Kerr modes with pair creation on an open chain of three sites

The a are boson annihilation operators, with no limit on the numbers n = a†a. Enclose the lowest eigenvalue E₀ of
  (a) H = −2a₂†a₂ + 2a₁†²a₁² + 3a₂†²a₂² + 2a₃†²a₃² − (a₁a₂ + 2a₁² + a₂a₃ + 8a₂² + 2a₃² + h.c.)
  (b) H = 4a₁†a₁ − 4a₂†a₂ + 4a₃†a₃ + 3a₁†²a₁² + a₂†²a₂² + 3a₃†²a₃² − (3a₁a₂ + 8a₁² + 3a₂a₃ + 8a₂² + 8a₃² + h.c.)
  (c) H = −8a₁†a₁ − 8a₂†a₂ + 2a₃†a₃ + 2a₁†²a₁² + 3a₂†²a₂² + 2a₃†²a₃² − (6a₁a₂ + 12a₁² + 6a₂a₃ + 12a₂² + 2a₃² + h.c.)
  (d) H = −2a₁†a₁ + a₂†a₂ − 8a₃†a₃ + 3a₁†²a₁² + 2a₂†²a₂² + a₃†²a₃² − (4a₁a₂ + 8a₁² + 4a₂a₃ + 6a₂² + 6a₃² + h.c.)

Bounds are rounded outwards (lower ones down, upper ones up). Percentages come from the rounded numbers as printed.

(a) With |A|² = A†A, put each term that changes the n's into a square:
  (1/6)|3a₁ − 2a₂†|² = 2/3 + (3/2)a₁†a₁ + (2/3)a₂†a₂ − (a₁a₂ + h.c.)
  |a₂ − a₃†|² = 1 + a₂†a₂ + a₃†a₃ − (a₂a₃ + h.c.)
  (1/3)|−3 + 2a₁²|² = 3 + (4/3)a₁†²a₁² − (2a₁² + h.c.)
  (4/15)|−10 + 3a₂²|² = 80/3 + (12/5)a₂†²a₂² − (8a₂² + h.c.)
  (1/6)|−4 + 3a₃²|² = 8/3 + (3/2)a₃†²a₃² − (2a₃² + h.c.)
Since a†²a² = n(n − 1), what is left is −34 and a function of each whole number n:
  (2/3)n₁(n₁ − 1) − (3/2)n₁ ≥ −5/3, at n₁ = 2
  (3/5)n₂(n₂ − 1) − (11/3)n₂ ≥ −112/15, at n₂ = 4
  (1/2)n₃(n₃ − 1) − n₃ ≥ −1, at n₃ = 1
The squares are nonnegative, so adding all this gives E₀ ≥ −662/15 ≥ −44.1334.

For an upper bound, take coherent states with α = (1.2, 1.8, 1.2), which replace each a and a† by its α. Then ⟨H⟩ = −2·3.24 + 2·2.0736 + 3·10.4976 + 2·2.0736 − 2·2.16 − 4·1.44 − 2·2.16 − 16·3.24 − 4·1.44 = −38.6928.

Hence −44.1334 ≤ E₀ ≤ −38.6928, a gap of 14% of the trial energy's depth below the vacuum (at 0).

(b) Take
  (3/2)|2a₁ − a₂†|² = 3/2 + 6a₁†a₁ + (3/2)a₂†a₂ − (3a₁a₂ + h.c.)
  (1/2)|2a₂ − 3a₃†|² = 9/2 + 2a₂†a₂ + (9/2)a₃†a₃ − (3a₂a₃ + h.c.)
  (8/3)|−3 + a₁²|² = 24 + (8/3)a₁†²a₁² − (8a₁² + h.c.)
  (2/3)|−12 + a₂²|² = 96 + (2/3)a₂†²a₂² − (8a₂² + h.c.)
  (2/11)|−11 + 4a₃²|² = 22 + (32/11)a₃†²a₃² − (8a₃² + h.c.)
What is left is −148 and
  (1/3)n₁(n₁ − 1) − 2n₁ ≥ −4, at n₁ = 3
  (1/3)n₂(n₂ − 1) − (15/2)n₂ ≥ −46, at n₂ = 12
  (1/11)n₃(n₃ − 1) − (1/2)n₃ ≥ −21/22, at n₃ = 3
So E₀ ≥ −4377/22 ≥ −198.9546.

For an upper bound, take coherent states with α = (1.8, 3.4, 1.8). Then ⟨H⟩ = 4·3.24 − 4·11.56 + 4·3.24 + 3·10.4976 + 133.6336 + 3·10.4976 − 6·6.12 − 16·3.24 − 6·6.12 − 16·11.56 − 16·3.24 = −185.7808.

Hence −198.9546 ≤ E₀ ≤ −185.7808, a gap of 7.1% of the trial energy's depth below the vacuum (at 0).

(c) Take
  6|a₁ − a₂†|² = 6 + 6a₁†a₁ + 6a₂†a₂ − (6a₁a₂ + h.c.)
  |2a₂ − 3a₃†|² = 9 + 4a₂†a₂ + 9a₃†a₃ − (6a₂a₃ + h.c.)
  (6/5)|−10 + a₁²|² = 120 + (6/5)a₁†²a₁² − (12a₁² + h.c.)
  (12/7)|−7 + a₂²|² = 84 + (12/7)a₂†²a₂² − (12a₂² + h.c.)
  (2/3)|−3 + a₃²|² = 6 + (2/3)a₃†²a₃² − (2a₃² + h.c.)
What is left is −225 and
  (4/5)n₁(n₁ − 1) − 14n₁ ≥ −342/5, at n₁ = 9
  (9/7)n₂(n₂ − 1) − 18n₂ ≥ −72, at n₂ = 7
  (4/3)n₃(n₃ − 1) − 7n₃ ≥ −13, at n₃ = 3
So E₀ ≥ −1892/5 = −378.4.

For an upper bound, take coherent states with α = (3, 2.5, 1.5). Then ⟨H⟩ = −8·9 − 8·6.25 + 2·2.25 + 2·81 + 3·39.0625 + 2·5.0625 − 12·7.5 − 24·9 − 12·3.75 − 24·6.25 − 4·2.25 = −338.1875.

Hence −378.4 ≤ E₀ ≤ −338.1875, a gap of 12% of the trial energy's depth below the vacuum (at 0).

(d) Take
  (1/3)|4a₁ − 3a₂†|² = 3 + (16/3)a₁†a₁ + 3a₂†a₂ − (4a₁a₂ + h.c.)
  (2/3)|3a₂ − 2a₃†|² = 8/3 + 6a₂†a₂ + (8/3)a₃†a₃ − (4a₂a₃ + h.c.)
  2|−4 + a₁²|² = 32 + 2a₁†²a₁² − (8a₁² + h.c.)
  (6/5)|−5 + a₂²|² = 30 + (6/5)a₂†²a₂² − (6a₂² + h.c.)
  (6/11)|−11 + a₃²|² = 66 + (6/11)a₃†²a₃² − (6a₃² + h.c.)
What is left is −401/3 and
  n₁(n₁ − 1) − (22/3)n₁ ≥ −52/3, at n₁ = 4
  (4/5)n₂(n₂ − 1) − 8n₂ ≥ −24, at n₂ = 5
  (5/11)n₃(n₃ − 1) − (32/3)n₃ ≥ −68, at n₃ = 12
So E₀ ≥ −243.

For an upper bound, take coherent states with α = (2, 2.2, 3.4). Then ⟨H⟩ = −2·4 + 4.84 − 8·11.56 + 3·16 + 2·23.4256 + 133.6336 − 8·4.4 − 16·4 − 8·7.48 − 12·4.84 − 12·11.56 = −222.9952.

Hence −243 ≤ E₀ ≤ −222.9952, a gap of 9.0% of the trial energy's depth below the vacuum (at 0).